Josephson array at offset charge 1/2 on the honeycomb lattice: moment bootstrap

On the infinite honeycomb lattice, each site has a phase θ and an integer charge n = −i∂/∂θ. A site has 3 neighbours. With ν = n − 1/2 and θ_ij = θ_i − θ_j,
H = ½ Σ ν_i² − ¼ Σ_⟨ij⟩ cos θ_ij.
Bound the ground-state energy per site, e.

Bounds and proved ranges are rounded outwards (lower ends down, upper ends up). Gaps come from the rounded bounds.

A first lower bound is an uncertainty relation. Let C + iS = ¼ Σ_j exp i(θ − θ_j) around a site, so that C² + S² ≤ 9/16. For A = ν − i(2/3)S, A†A ≥ 0 reads ν² ≥ (2/3)C − (4/9)S². A site's energy is at least ½ν² − ½C ≥ (2/9)C² − (1/6)C − 1/8, so e ≥ −5/32. Using instead ν² ≥ 1/4 and C ≤ 3/4 gives −1/4.

Trial states give the upper bounds −0.0064 from a mean-field product with ⟨n⟩ = 0.50 and |⟨exp iθ⟩| = 0.67; −0.0133 from a product of clusters of 4 sites.

The bootstrap works with the moments of a large periodic lattice's ground state, which stays a ground state when averaged over the space group, complex conjugation, the global phase and (θ, ν) → (−θ, −ν). Let 1 be a neighbour of site 0, with a prime for another such neighbour, and average over the choices. Products are Weyl-ordered. Then
e = ½⟨ν²⟩ − (3/8)⟨cos(θ₀ − θ₁)⟩.
Minimizing this under constraints that the ground state obeys gives a lower bound. For any operators O, the matrix ⟨O†O′⟩ is positive (positivity), and ⟨[H, O]⟩ = 0 (stationarity). As no O can lower the energy, the matrix G(O, O′) = ½⟨O†[H, O′] + O′†[H, O]⟩ is positive too (stability). For example,
⟨[H, ν₀ exp i(θ₀ − θ₁)]⟩ = −1/8 − ¼⟨cos(θ₁ − θ₁′)⟩ − ⟨ν₀ν₁ cos(θ₀ − θ₁)⟩ + ⟨ν₀² cos(θ₀ − θ₁)⟩ + (1/8)⟨cos(2θ₀ − 2θ₁)⟩ + ¼⟨cos(2θ₀ − θ₁ − θ₁′)⟩ = 0
G(ν, ν) = (3/8)⟨cos(θ₀ − θ₁)⟩
G(exp(iθ), exp(iθ)) = 1/2
G(ν exp(iθ), ν exp(iθ)) = 1/8 + (3/2)⟨ν²⟩ + (3/8)⟨cos(θ₀ − θ₁)⟩
G(exp(iθ), ν exp(iθ)) = 1/4 + ⟨ν²⟩

The first rung is positivity for the operators 1, ν₀, and ν_j and exp ±iθ_0j for the 3 neighbours j of site 0. Later rungs add stationarity and stability, which grow with the moments in use, and these groups of operators (not counting any that the first rung has):
phases (19 operators): exp iθ within three steps
far (51 operators): ν and exp iθ_ij on bonds with an end within two steps
two-step (18 operators): exp iθ_ik for two-step paths ijk that contain site 0
doubles (36 operators): exp 2iθ_ij on bonds with an end within one step, and exp ±i(θ_ji + θ_jk) for paths ijk that contain site 0
kicks (56 operators): exp iθ_i times 1, ν_i, ν_j or exp iθ_ij on the same bonds
currents (36 operators): ν_i exp ±iθ_ij there
integers: ⟨O†N(N − 1)O′⟩ is positive for phase factors O, as N = n₀ or n₀ + n_j is a whole number
Each dual certificate is checked in interval arithmetic. Its residual is controlled by a priori bounds from ⟨ν²⟩ ≤ 1.0, which holds because e is at most the energy of n = 0.

Each row keeps the earlier constraints. Where there was a choice, the first column shows the gap that each candidate would leave, and the best was taken. Gaps to −0.0133 are relative to the best trial state's gain over the state n = 0, which is 1/8 + 0.0133 = 0.1383.
gap if added | added | moments | largest matrix | e ≥ | gap | seconds (other candidates excluded)
– | first rung | 7 | 11 | −0.1256 | 81% | 0.01
phases 81%, far 73%, two-step 68%, doubles 59%, kicks 45%, currents 49%, integers 72%, stationarity 81%, stability 81% | kicks | 76 | 56 | −0.0759 | 45% | 0.05
phases 45%, far 45%, two-step 45%, doubles 45%, currents 45%, integers 31%, stationarity 44%, stability 45% | integers | 125 | 56 | −0.0557 | 31% | 0.08
phases 30%, far 31%, two-step 31%, doubles 31%, currents 22%, stationarity 27%, stability 28% | currents | 160 | 56 | −0.0437 | 22% | 0.09
phases 21%, far 22%, two-step 21%, doubles 22%, stationarity 22%, stability 22% | phases | 173 | 65 | −0.0422 | 21% | 0.1
far 21%, two-step 20%, doubles 21%, stationarity 21%, stability 21% | two-step | 283 | 65 | −0.0411 | 20% | 0.2
far 20%, doubles 20%, stationarity 20%, stability 20% | doubles | 346 | 101 | −0.0405 | 20% | 0.3
far 19%, stationarity 19%, stability 19% | far | 602 | 152 | −0.0400 | 19% | 1
stationarity 19%, stability 18% | stability | 1292 | 152 | −0.0387 | 18% | 6
– | stationarity | 1292 | 152 | −0.0380 | 18% | 6
The last rung has 80 stationarity equations. Its gap is 34% without integers, 21% without currents, 19% without doubles, 19% without far, 19% without two-step, 19% without stability and still 18% without any one of stationarity, kicks or phases.

Some optimal moments of the first and last rungs follow. They are uncertified, and quantities at an optimum use their unrounded values. Extremizing a moment on the last rung, with the energy held below the best trial state's, proves a range for it. A dash marks a first-rung moment that isn't in e, or a range that wasn't calculated.
moment | first rung | last rung | proved range
⟨ν²⟩ | 0.14 | 0.31 | 0.27 to 0.40
⟨cos(θ₀ − θ₁)⟩ | 0.52 | 0.51 | 0.39 to 0.56
⟨ν₀ν₁⟩ | – | −0.06 | −0.14 to 0.05
⟨cos(2θ₀ − 2θ₁)⟩ | – | 0.052 | –
At the last optimum, G(exp(iθ), ν exp(iθ))² ≤ G(exp(iθ), exp(iθ)) G(ν exp(iθ), ν exp(iθ)) reads 0.555² ≤ 0.500 × 0.773. In all, −0.0380 ≤ e ≤ −0.0133.

With kicks, integers, currents, phases and two-step added, at other Josephson couplings:
factor | e ≥ | trial state's e | ⟨ν²⟩
1/4 | 0.0901 | 0.0976 | 0.249 to 0.286
1/2 | 0.050 | 0.066 | 0.249 to 0.340
2 | −0.258 | −0.208 | 0.27 to 0.71
4 | −0.771 | −0.715 | 0.40 to 1.01